The ground-state spin of Mn₉ as a 9-site fragment of the triangular lattice

All 9 sites are Mn²⁺ (s = 5/2). H = Σ J Sᵢ·Sⱼ over 12 bonds (model values, cm⁻¹):
J = 6 on 1–4, 3–5, 5–7, 8–9
J = 2 on 1–3, 2–3, 3–4, 4–5, 5–8, 6–7, 7–8, 7–9
Without diagonalizing, which total spin from 1/2 to 45/2 has the least energy E(S)? M is the total Sᶻ.

Bounds are rounded outwards (lower ones down, upper ones up). Differences and the percentage come from the printed bounds.

Lieb–Mattis fails on the loop 1–3–4–1, with its 3 antiferromagnetic bonds. A best collinear state turns 3, 4, 7, 8 down and frustrates 3–4, 7–8, for an energy −250 + 2×25 = −200 and |M| = 5/2.

S(A) sums the spins on the sites A, and a ⊗ b → c gives the sizes of two spins and of their sum. In a coupled state Sᵢ acts as gᵢS(A) (projection theorem), with g = 1 at first. Joining A to B adds the energy K times the product S(A)·S(B), where K = Σ J gᵢgⱼ over the bonds between them:
  Align S(2,5) to 5: g = 1/2.
  Align S(3,7) to 5: g = 1/2.
  Align S(6,9) to 5: g = 1/2.
  S(6,9) with S₈, 5 ⊗ 5/2 → 5/2: product (8.75 − 30 − 8.75)/2 = −15, K = 6×(1/2) = 3, energy −45; g scales by (30 − 15)/8.75 = 12/7 and −5/7.
  S(2,5) with S(6,8,9), 5 ⊗ 5/2 → 15/2: product (63.75 − 30 − 8.75)/2 = 12.5, K = 2×(−5/7)×(1/2) = −5/7, energy −125/14; g scales by (30 + 12.5)/63.75 = 2/3 and 1/3.
  S(2,5,6,8,9) with S(3,7), 15/2 ⊗ 5 → 5/2: product (8.75 − 63.75 − 30)/2 = −42.5, K = 2×(1/3)×(1/2) + 2×6×(1/3)×(1/2) + 2×2×(2/7)×(1/2) + 2×(−5/21)×(1/2) = 8/3, energy −340/3; g scales by (63.75 − 42.5)/8.75 = 17/7 and −10/7.
  S₁ with S(2,3,5…9), 5/2 ⊗ 5/2 → 5: product (30 − 8.75 − 8.75)/2 = 6.25, K = 2×(−5/7) = −10/7, energy −125/14; g scales by 1/2 and 1/2.
  S(1,2,3,5…9) with S₄, 5 ⊗ 5/2 → 5/2: product (8.75 − 30 − 8.75)/2 = −15, K = 6×(1/2) + 2×(−5/14) + 2×(17/42) = 65/21, energy −325/7.
So min E ≤ −45 − 2×125/14 − 340/3 − 325/7 = −4675/21, with S = 5/2. A matrix-product state certifies E(5/2) ≤ −236.39. Any sector with a lower bound above that is out.

Split H − 13.8M into solvable pieces, whose minima add up to a lower bound. M′ is a piece's own M:
  4.4 S₁·S₄ − 8.4M′ is least at 5/2 ⊗ 5/2 → 1: 4.4×(−7.75) − 8.4×1 = −42.5; likewise S₈·S₉
  1.3 S₂·S₃ − 3.9M′ is least at 5/2 ⊗ 5/2 → 2: 1.3×(−5.75) − 3.9×2 = −15.275; likewise S₆·S₇
  0.7 S₃·S₅ − 1.4M′ is least at 5/2 ⊗ 5/2 → 1: 0.7×(−7.75) − 1.4×1 = −6.825; likewise S₅·S₇
  0.4 S₃·S(1,2) − 1.8M′ is least at 5/2 ⊗ 5 → 7/2: 0.4×(−11.5) − 1.8×(7/2) = −10.9; likewise S₇·S(6,9)
  0.3 S₃·S(2,5) − 1.3M′ is least at 5/2 ⊗ 5 → 7/2: 0.3×(−11.5) − 1.3×(7/2) = −8; likewise S₇·S(5,6)
  3 S₅·S(3,7) is least at 5/2 ⊗ 5 → 5/2: 3×(−15) = −45
  0.4 S(1,3,4)² − 1.2M′ is least at spin 1/2: 0.4×0.75 − 1.2×(1/2) = −0.3; likewise S(7,8,9)²
  0.6 S(3,4,5)² − 1.8M′ is least at spin 1/2: 0.6×0.75 − 1.8×(1/2) = −0.45; likewise S(5,7,8)²
  0.8 S(1,5)·S(3,4) − 2.4M′ is least at 5 ⊗ 5 → 2: 0.8×(−27) − 2.4×2 = −26.4; likewise S(5,9)·S(7,8)
Bonds in several pieces get their full J: 2×0.8 + 0.4 = 2 on 1–3; 4.4 + 2×0.8 = 6 on 1–4; 1.3 + 0.4 + 0.3 = 2 on 2–3; 1.2 + 0.8 = 2 on 3–4, 4–5; 3 + 1.2 + 0.8 + 0.7 + 0.3 = 6 on 3–5 (and bonds equivalent by symmetry). The pieces' fields total 8.4 + 2.4 + 1.8 + 1.2 = 13.8 on 1, 4, 8, 9; 3.9 + 1.8 + 1.3 = 7 on 2, 6; 3.9 + 2.4 + 2×1.8 + 1.4 + 1.3 + 1.2 = 13.8 on 3, 7; 2×2.4 + 2×1.8 + 2×1.4 + 2×1.3 = 13.8 on 5. The field missing on single spins costs at most 2×6.8×(5/2) = 34. Subtract the squares' s(s+1) terms, 52.5. The sum is −2×42.5 − 2×15.275 − 2×6.825 − 2×10.9 − 2×8 − 45 − 2×0.3 − 2×0.45 − 2×26.4 − 34 − 52.5 = −352.8, so at M = S, E(S) ≥ −352.8 + 13.8S. That reaches −236.39 at S ≈ 8.44, and excludes S ≥ 17/2.

A moment bound minimizes ⟨H⟩ requiring only ⟨O†O⟩ ≥ 0 for spin polynomials O of a given degree (at degree 3, scalars and vectors on connected sites), and that S² acts as S(S+1) in the moments used. Optimality adds two facts about a sector's lowest state: ⟨[H, Sᵢ·Sⱼ×Sₖ]⟩ = 0, and ⟨[O, [H, O]]⟩ ≥ 0 for O = Σ c Sᵢ·Sⱼ. Certified bounds on E(S) (costs are for S = 5/2), with a dash where one wasn't run:
S | multiplets | degree 1 (20 moments, <0.1 s) ≥ | degree 2 (366, 0.3 s) ≥ | + optimality (366, 0.5 s) ≥ | + degree 3 (1301, 2 s) ≥ | trial ≤
1/2 | 26,775 | −270.06 | −230.27 | – | – | –
3/2 | 50,904 | −275.24 | −233.79 | −233.62 | −232.90 | −232.80
5/2 | 70,146 | −280.01 | −237.16 | −237.03 | −236.45 | −236.39
7/2 | 83,000 | −276.80 | −234.12 | −233.94 | −233.02 | −232.78
9/2 | 88,900 | −272.43 | −229.43 | – | – | –
11/2 | 88,200 | −266.75 | −223.16 | – | – | –
13/2 | 82,005 | −259.63 | −215.26 | – | – | –
15/2 | 71,904 | −250.96 | −205.65 | – | – | –
17/2 | 59,661 | −240.65 | −194.23 | – | – | –
The spins not listed are already excluded.

Degree 1 removes none; degree 2 removes S = 1/2, 3/2 and 7/2 to 15/2. E(5/2) is enclosed to 0.06 cm⁻¹ (0.025% of 236.39). So the ground state has S = 5/2, as the collinear state suggests. The lowest level of another spin lies between −233.02 + 236.39 = 3.37 and −232.8 + 236.45 = 3.65 cm⁻¹ higher.

Uncertified mean ⟨Sᶻᵢ⟩ at M = S = 5/2 in the last relaxation (trial state in brackets): 1.36 (1.37) on {1,9}, 2.09 (2.09) on {2,6}, −1.68 (−1.68) on {3,7}, −1.33 (−1.33) on {4,8}, 1.60 (1.61) on {5}. Over all sites they add up to M, apart from rounding.